Nucleation of superconductivity at a surface in a stepped magnetic field

The linearized Ginzburg–Landau operator H = −∂²/∂x² + (−i∂/∂y − A(x))² + V(x) acts in the continuum half-plane, with ∂ψ/∂x = 0 at x = 0. The field B = A′ is 0.5 for 0 < x < 1.5 and 1 for x > 1.5, and A(0) = 0. V is 0.5 for 0 < x < 1.5, and otherwise 0. Enclose E, the bottom of the spectrum.

Bounds are rounded outwards (lower ones down, upper ones up), and the least values of G and the parabolas' minima are rounded down. Gaps come from the printed numbers.

Here A = ½x and x − 0.75 in turn. For ψ = e^(iky)f(x), the potential for f is (A − k)² + V, with lowest level E(k).

From above, take f = 63 − 4x − 4x² on 0 < x < 3.5, and 0 elsewhere.
x | ∫f² | ∫f′² | ∫Af² | ∫A²f²
0 to 1.5 | 49023/10 | 168 | 134379/80 | 892053/1120
1.5 to 3.5 | 27136/15 | 3584/3 | 7040/3 | 350816/105
The best k is ⟨A⟩ ≈ 0.5999, with energy 0.2030 + 0.6165 − 0.3599 + 0.3652 (the last from V), so E ≤ 0.825.

At k = 0.6, for any continuous F, expanding ∫(f′ + Ff)² ≥ 0 bounds E(k) by the least of G = F′ − F² + (A − 0.6)² + V.
x | F | G | least
0 to 0.25 | 0 | 0.86 − 0.6x + 0.25x² | 0.725
0.25 to 0.5 | −0.03 + 0.12x | 0.9791 − 0.5928x + 0.2356x² | 0.741
0.5 to 0.75 | −0.07 + 0.2x | 1.0551 − 0.572x + 0.21x² | 0.744
0.75 to 1 | −0.1 + 0.24x | 1.09 − 0.552x + 0.1924x² | 0.730
1 to 1.25 | −0.14 + 0.28x | 1.1204 − 0.5216x + 0.1716x² | 0.736
1.25 to 1.5 | −0.14 + 0.28x | 1.1204 − 0.5216x + 0.1716x² | 0.724
1.5 to 1.75 | −0.92 + 0.8x | 1.7761 − 1.228x + 0.36x² | 0.728
1.75 to 2 | −0.92 + 0.8x | 1.7761 − 1.228x + 0.36x² | 0.729
2 to 2.25 | −0.84 + 0.76x | 1.8769 − 1.4232x + 0.4224x² | 0.720
2.25 to 2.5 | −0.66 + 0.68x | 2.0669 − 1.8024x + 0.5376x² | 0.733
above 2.5 | −1.46 + x | 0.6909 + 0.22x | 1.240
The boundary term has the right sign, as F(0) = 0 ≥ 0, so E(0.6) ≥ 0.720, against an uncertified estimate of 0.782.

Outside −2.5 ≤ k ≤ 3.25, |A − k| ≥ 2.5 for 0 ≤ x ≤ 1.5. Any zero of A − k then has 2.5 magnetic lengths of uniform field on each side. Cut out with Neumann ends, that oscillator starts above 0.98|B|, and the potential is higher everywhere else, so E(k) ≥ 0.98. In between, E(k) − k² is a minimum of functions linear in k, so it's concave and lies above its chords. Fine step potentials bound E(k) at each node:
k | E(k) ≥ | parabola below E back to the last node (rounded) | its minimum
−2.5 | 8.727 | – | –
0.3 | 0.827 | k² − 0.6214k + 0.9234 | 0.827 at 0.3
0.53 | 0.782 | k² − 1.0257k + 1.0447 | 0.781 at 0.51
0.6 | 0.781 | k² − 1.1443k + 1.1076 | 0.780 at 0.572
0.7 | 0.788 | k² − 1.2300k + 1.1590 | 0.780 at 0.62
1 | 0.852 | k² − 1.4867k + 1.3387 | 0.786 at 0.74
1.5 | 0.964 | k² − 2.2760k + 2.1280 | 0.832 at 1.14
2.1 | 0.997 | k² − 3.5450k + 4.0315 | 0.889 at 1.77
2.7 | 0.999 | k² − 4.7967k + 6.6600 | 0.907 at 2.40
3.25 | 0.999 | k² − 5.9500k + 9.7740 | 0.923 at 2.98
The weakest stretch, 0.53 to 0.6, gives E ≥ 0.780.

Finite elements at k = 0.576 give E ≤ 0.781308. Adding nodes where the bound is weakest, with each E(k) bounded to five places:
nodes | weakest k | lower | gap/max abs(B) | seconds
2 | 1.05 | −3.9 | 4.7 | 0.5
4 | 0.38 | 0.46 | 0.32 | 0.9
7 | 0.63 | 0.717 | 0.064 | 2
11 | 0.58 | 0.78118 | 1.3e-4 | 2
12 | 0.56 | 0.781258 | 5.0e-5 | 3
With 12 nodes, the parabolas stay above the unrounded upper bound outside [0.53, 0.6], so any minimizing k lies there.

At k = 0.576, ⟨x⟩ ≈ 1.03, ⟨(A − k)²⟩ ≈ 0.214 and E″ ≈ 1.1, and the regions hold 0.7476 and 0.2524 of the state (uncertified). The band dips at least 0.218 below the bulk Landau level 1. The commutator bound H ≥ B + V ≥ 1 is false here, as it omits a boundary term.